Ground state of 4 logarithmic charges on the interval (−1, 1) beside 3 fixed charges

4 classical unit charges move on the interval (−1, 1), with the pair energy −ln|x − x′|. Each also has the energy U(x) = −ln|x + 1| − (1/2) ln|x| − 3 ln|x − 1|, from a charge 1 fixed at −1, a charge 1/2 fixed at 0 and a charge 3 fixed at 1. Find the lowest energy E₀, and how many charges lie on each side of 0.

Bounds, including the cost of any other n, are rounded outwards (lower ones down, upper ones up). Gaps come from the printed bounds.

With the order fixed, and the number n of charges left of 0, every term is convex, so the energy lies above its tangent plane and a stationary point is that sector's minimum. Following Stieltjes, let y = Π(x − x_i). The force on x_i from the other mobile charges is y″/(2y′), and must equal U′ = −1/(x + 1) − (1/2)/x − 3/(x − 1). So (x³ − x)y″ + (9x² + 4x − 1)y′ vanishes at all 4 zeros of y, and is a multiple of y. The leading power fixes the factor as 48x + λ, with λ still free.

Moving 48xy to the left leaves a tridiagonal eigenvalue problem for λ:
1 ↦ −48x
x ↦ −39x² + 4x − 1
x² ↦ −28x³ + 8x² − 4x
x³ ↦ −15x⁴ + 12x³ − 9x²
x⁴ ↦ 16x⁴ − 16x³
The leading minors of λ minus this matrix, by the three-term recursion, are
λ
λ² − 4λ − 48
λ³ − 12λ² − 172λ + 384
λ⁴ − 24λ³ − 280λ² + 3456λ + 7488
λ⁵ − 40λ⁴ − 136λ³ + 10816λ² − 6528λ − 211968

The last has 5 real roots. Each gives a y with a different n, as isolating its zeros in interval arithmetic shows, so every sector is covered. Σx and E use the unrounded zeros.
λ | Σx | zeros | n | E, at least
−14.984 | −2.066 | −0.899, −0.679, −0.386, −0.102 | 4 | 6.5840
−4.172 | −1.345 | −0.88, −0.618, −0.261, 0.415 | 3 | 4.978815
5.174 | −0.722 | −0.858, −0.537, 0.16, 0.513 | 2 | 5.4868
18.439 | 0.163 | −0.802, 0.068, 0.3, 0.597 | 1 | 8.3968
35.543 | 1.303 | 0.038, 0.187, 0.412, 0.666 | 0 | 14.6267
Each sector attains its E, so 4.978815 ≤ E₀ ≤ 4.978816, with n = 3. Any other n costs at least 0.50 more. For n = 3, y ≈ x⁴ + 1.345x³ + 0.2053x² − 0.2463x − 0.05903.

Cluster bounds, for comparison. Averaging over all subsets of m charges, E is 12/(m(m − 1)) times the mean energy of a subset in the weaker field tU, with t = (m − 1)/3. The same equation gives a subset's minimum. The last column is the gap per pair, relative to the unit coupling.
m | t | best positions | minimum | factor | lower bound | gap
2 | 1/3 | −0.796, 0.362 | 0.35143 | 6 | 2.108 | 48%
3 | 2/3 | −0.854, −0.417, 0.4 | 1.96123 | 2 | 3.922 | 18%